An image state above a dielectric film

A film of thickness d = 5 and permittivity 2 lies on a substrate of permittivity 6, so v = (1/12)/z + (1/9)Σ (−1/6)ⁿ⁻¹/(z + 5n) over n ≥ 1. In atomic units H = −½ d²/dz² + V on the continuum z > 0, with a hard wall at 0 and V = −v. Enclose E, the lowest level.

Bounds are rounded outwards (lower ones down, upper ones up), and coefficients so as to raise the parabola. Gaps and percentages come from the printed numbers.

Near 0, v ≈ (1/12)/z + 0.02055, and far out v ≈ (5/28)/z − (20/49)/z². Since V ≥ −(5/28)/z, the Coulomb level with no nodes, n = 1, gives E ≥ −(5/28)²/(2·1²) = −25/1568. V is concave in z², so it lies below the parabola −0.01429 + 0.00001728z² that touches at z = 16. Its frequency is ω = √0.00003456, so E ≤ −0.01429 + 1.5ω ≤ −0.00547.

The positive function ψ = z (z + 5.4)^(0.2916) exp(−(103/750)z) has
  Hψ/ψ = V − 10609/1125000 + (1/12)/z + 0.0940464/(z + 5.4) + 0.10328472/(z + 5.4)².
Interval arithmetic shows that this exceeds −0.00951 everywhere, so by Barta's theorem E does too.
Some values, each from the unrounded v:
z | z·v | V | parabola | Hψ/ψ
0.4 | 0.0909 | −0.227 | −0.0143 | −0.00912
1 | 0.100 | −0.100 | −0.0143 | −0.00922
3 | 0.121 | −0.0404 | −0.0141 | −0.00939
6 | 0.138 | −0.0230 | −0.0137 | −0.00946
9 | 0.147 | −0.0163 | −0.0129 | −0.00948
10 | 0.149 | −0.0149 | −0.0126 | −0.00948
20 | 0.161 | −0.00807 | −0.00738 | −0.00947
30 | 0.166 | −0.00555 | 0.00126 | −0.00946
60 | 0.172 | −0.00287 | 0.0479 | −0.00945

Temple's E ≥ ⟨H⟩ − variance/(ρ − ⟨H⟩) needs a floor ρ under all but one level. Counting nodes in a staircase below V gives ρ = −0.00305. The trial φ = z (1 + (23/300)z)exp(−0.16z) has Hφ = z (481/90000 − (46/46875)z)exp(−0.16z) + (V + (1/12)/z)φ, so ⟨H⟩ ≈ 0.006996 − 0.016454 = −0.009458, the first term being kinetic, with variance 2.44e-7. Subtracting 2.44e-7/0.00641 gives E ≥ −0.009497.

Lehmann's and Ritz's bounds from z (1 + (α − 1/12)z)exp(−αz), with a geometric sequence of α chosen afresh in each row. The moments (uncertified) are Ritz's, and the variance is that of the mixture with the highest Temple bound. Gaps are relative to the binding at the best upper bound.
functions | first α | ratio | ⟨z⟩ | ⟨v⟩ | variance | lower | upper | gap/binding | seconds, given the α
1 | 0.16 | – | 12.2 | 0.0165 | 2.4e-7 | −0.009497 | −0.009458 | 0.0041 | 0.02
2 | 0.15 | 2 | 12.4 | 0.0164 | 1.8e-8 | −0.0094652 | −0.0094629 | 2.4e-4 | 0.01
3 | 0.15 | 1.5 | 12.3 | 0.0165 | 7.5e-10 | −0.00946380 | −0.00946367 | 1.4e-5 | 0.02
5 | 0.1 | 1.5 | 12.3 | 0.0165 | 8.1e-12 | −0.00946370572 | −0.00946370503 | 7.3e-8 | 0.02

So −0.00946370572 ≤ E ≤ −0.00946370503. Half of the variance comes from z < 2.6 with one function, and from z < 29 with 5. Relative to the binding energy, the earlier lower bounds fall short of the best upper one by 68% (Coulomb) and 0.49% (Barta). The state is bound by about 258 meV, 0.65 nm above the wall on average.

Some low levels:
level | parabola | lower | upper
1 | −0.00547 | −0.0094638 | −0.0094637
2 | −0.001223 | −0.0029845 | −0.0029844
3 | −0.000513 | −0.0014513 | −0.0014512
4 | −0.000278 | −0.0008560 | −0.0008559
The first two levels' upper bounds give binding energies in the ratio 3.2, against 4 for 1/z.